A Schur complement for atoms coupled to cavities on a star with three arms

The bonds ⟨ij⟩ are 1–2, 1–3, 1–4. N bosonic excitations hop by −Σ t(bᵢ†bⱼ + bⱼ†bᵢ). On sites 2, 3 and 4 a two-level atom holds at most one, at energy δ, and elsewhere a cavity holds any number, at energy 0. Enclose the lowest eigenvalue E₀ for
  (a) N = 3; t = 1; δ = −8
  (b) N = 3; t = 1; δ = −6
  (c) N = 3; t = 2; δ = 1
  (d) N = 3; t = 2; δ = −3

Bounds, including intermediate ones, are rounded outwards (lower ones down, upper ones up). Percentages come from the rounded numbers as printed.

(a) Use the symmetric wavefunction ψ of the N positions, labelled by the sites' occupations. A hop from a site with n bosons then carries a factor n. No off-diagonal element is positive, so by Perron–Frobenius some ground state is nonnegative and has every symmetry. Up to the site permutations (2 3 4) and (2 3), the amplitudes (with their weights) are ψ₁ on 3000 (1), ψ₂ on 2100 (9), ψ₃ on 1110 (18), ψ₄ on 0111 (6). The weight w counts the configurations that share an amplitude, times N!/Π nᵢ!. H is symmetric for the squared norm Σ wψ², and ⟨H⟩ = Σ wψ(Hψ)/Σ wψ². On the amplitudes, H acts as
  (Hψ)₁ = −9ψ₂
  (Hψ)₂ = −ψ₁ − 8ψ₂ − 4ψ₃
  (Hψ)₃ = −2ψ₂ − 16ψ₃ − ψ₄
  (Hψ)₄ = −3ψ₃ − 24ψ₄

Single out ψ₄, which has the lowest diagonal entry. Call its index a, and write Hₐₖ for the coefficient of ψₖ in (Hψ)ₐ. The block Q of the other amplitudes has no positive off-diagonal element. So for any positive vector u, it exceeds the diagonal matrix of the ratios dₖ = (Qu)ₖ/uₖ by a sum of squares. Eliminating those amplitudes then proves H ≥ E, if E is below every dₖ and Σₖ HₐₖHₖₐ/(dₖ − E) ≤ Hₐₐ − E. With u = (1, …, 1) the ratios are −9, −13, −18, and E = −24.47 passes:
  3/(−18 + 24.47) ≤ 0.4637 ≤ −24 + 24.47 = 0.47.

With u = (1, 1, 3) the ratios are −9, −21, −50/3, and E = −24.39 passes:
  3/(−50/3 + 24.39) ≤ 0.3885 ≤ −24 + 24.39 = 0.39.

For an upper bound, ψ = (0, 1, 4, 30) has Hψ = (−9, −24, −96, −732) and ⟨H⟩ = (−216 − 6912 − 131760)/(9 + 288 + 5400) = −5144/211 ≤ −24.3791. Second-order perturbation theory, Hₐₐ − Σₖ HₐₖHₖₐ/(Hₖₖ − Hₐₐ), gives −24 − 3/8 = −24.375, provably too high.

Hence −24.39 ≤ E₀ ≤ −24.3791, a gap of 2.9% of the trial energy's depth below the best unsymmetrized configuration (at −24). Numerically (uncertified) E₀ ≈ −24.3807, so the lower bound has 85% of the slack.

(b) Now
  (Hψ)₁ = −9ψ₂
  (Hψ)₂ = −ψ₁ − 6ψ₂ − 4ψ₃
  (Hψ)₃ = −2ψ₂ − 12ψ₃ − ψ₄
  (Hψ)₄ = −3ψ₃ − 18ψ₄

Single out ψ₄. With u = (1, …, 1) the ratios are −9, −11, −14, and E = −18.65 passes:
  3/(−14 + 18.65) ≤ 0.6452 ≤ −18 + 18.65 = 0.65.

With u = (1, 1, 2) the ratios are −9, −15, −13, and E = −18.55 passes:
  3/(−13 + 18.55) ≤ 0.5406 ≤ −18 + 18.55 = 0.55.

For an upper bound, ψ = (0, 1, 3, 18) has Hψ = (−9, −18, −56, −333) and ⟨H⟩ = (−162 − 3024 − 35964)/(9 + 162 + 1944) = −870/47 ≤ −18.5106. Second-order perturbation theory gives −18 − 1/2 = −18.5, provably too high.

Hence −18.55 ≤ E₀ ≤ −18.5106, a gap of 7.7% of the trial energy's depth below the best unsymmetrized configuration (at −18). Numerically E₀ ≈ −18.5130, so the lower bound has 94% of the slack.

(c) Now
  (Hψ)₁ = −18ψ₂
  (Hψ)₂ = −2ψ₁ + ψ₂ − 8ψ₃
  (Hψ)₃ = −4ψ₂ + 2ψ₃ − 2ψ₄
  (Hψ)₄ = −6ψ₃ + 3ψ₄

Single out ψ₁. With u = (1, …, 1) the ratios are −7, −4, −3, and E = −10.47 passes:
  36/(−7 + 10.47) ≤ 10.3747 ≤ 10.47.

With u = (6, 3, 2) the ratios are −3, −22/3, −6, and E = −7.69 passes:
  36/(−3 + 7.69) ≤ 7.6760 ≤ 7.69.

For an upper bound, ψ = (19, 8, 4, 2) has Hψ = (−144, −62, −28, −18) and ⟨H⟩ = (−2736 − 4464 − 2016 − 216)/(361 + 576 + 288 + 24) = −9432/1249 ≤ −7.5516. Second-order perturbation theory gives −36, provably too low.

Hence −7.69 ≤ E₀ ≤ −7.5516, a gap of 1.8% of the trial energy's depth below the best unsymmetrized configuration (at 0). Numerically E₀ ≈ −7.5603, so the lower bound has 94% of the slack.

(d) Now
  (Hψ)₁ = −18ψ₂
  (Hψ)₂ = −2ψ₁ − 3ψ₂ − 8ψ₃
  (Hψ)₃ = −4ψ₂ − 6ψ₃ − 2ψ₄
  (Hψ)₄ = −6ψ₃ − 9ψ₄

Single out ψ₄. With u = (11, 8, 7) the ratios are −144/11, −51/4, −74/7, and E = −13.34 passes:
  12/(−74/7 + 13.34) ≤ 4.3344 ≤ −9 + 13.34 = 4.34.

With u = (37, 27, 25) the ratios are −486/37, −355/27, −258/25, and E = −13.19 passes:
  12/(−258/25 + 13.19) ≤ 4.1812 ≤ −9 + 13.19 = 4.19.

For an upper bound, ψ = (13, 10, 9, 13) has Hψ = (−180, −128, −120, −171) and ⟨H⟩ = (−2340 − 11520 − 19440 − 13338)/(169 + 900 + 1458 + 1014) ≤ −13.1708. Second-order perturbation theory gives −9 − 4 = −13, provably too high.

Hence −13.19 ≤ E₀ ≤ −13.1708, a gap of 0.46% of the trial energy's depth below the best unsymmetrized configuration (at −9). Numerically E₀ ≈ −13.1745, so the lower bound has 81% of the slack.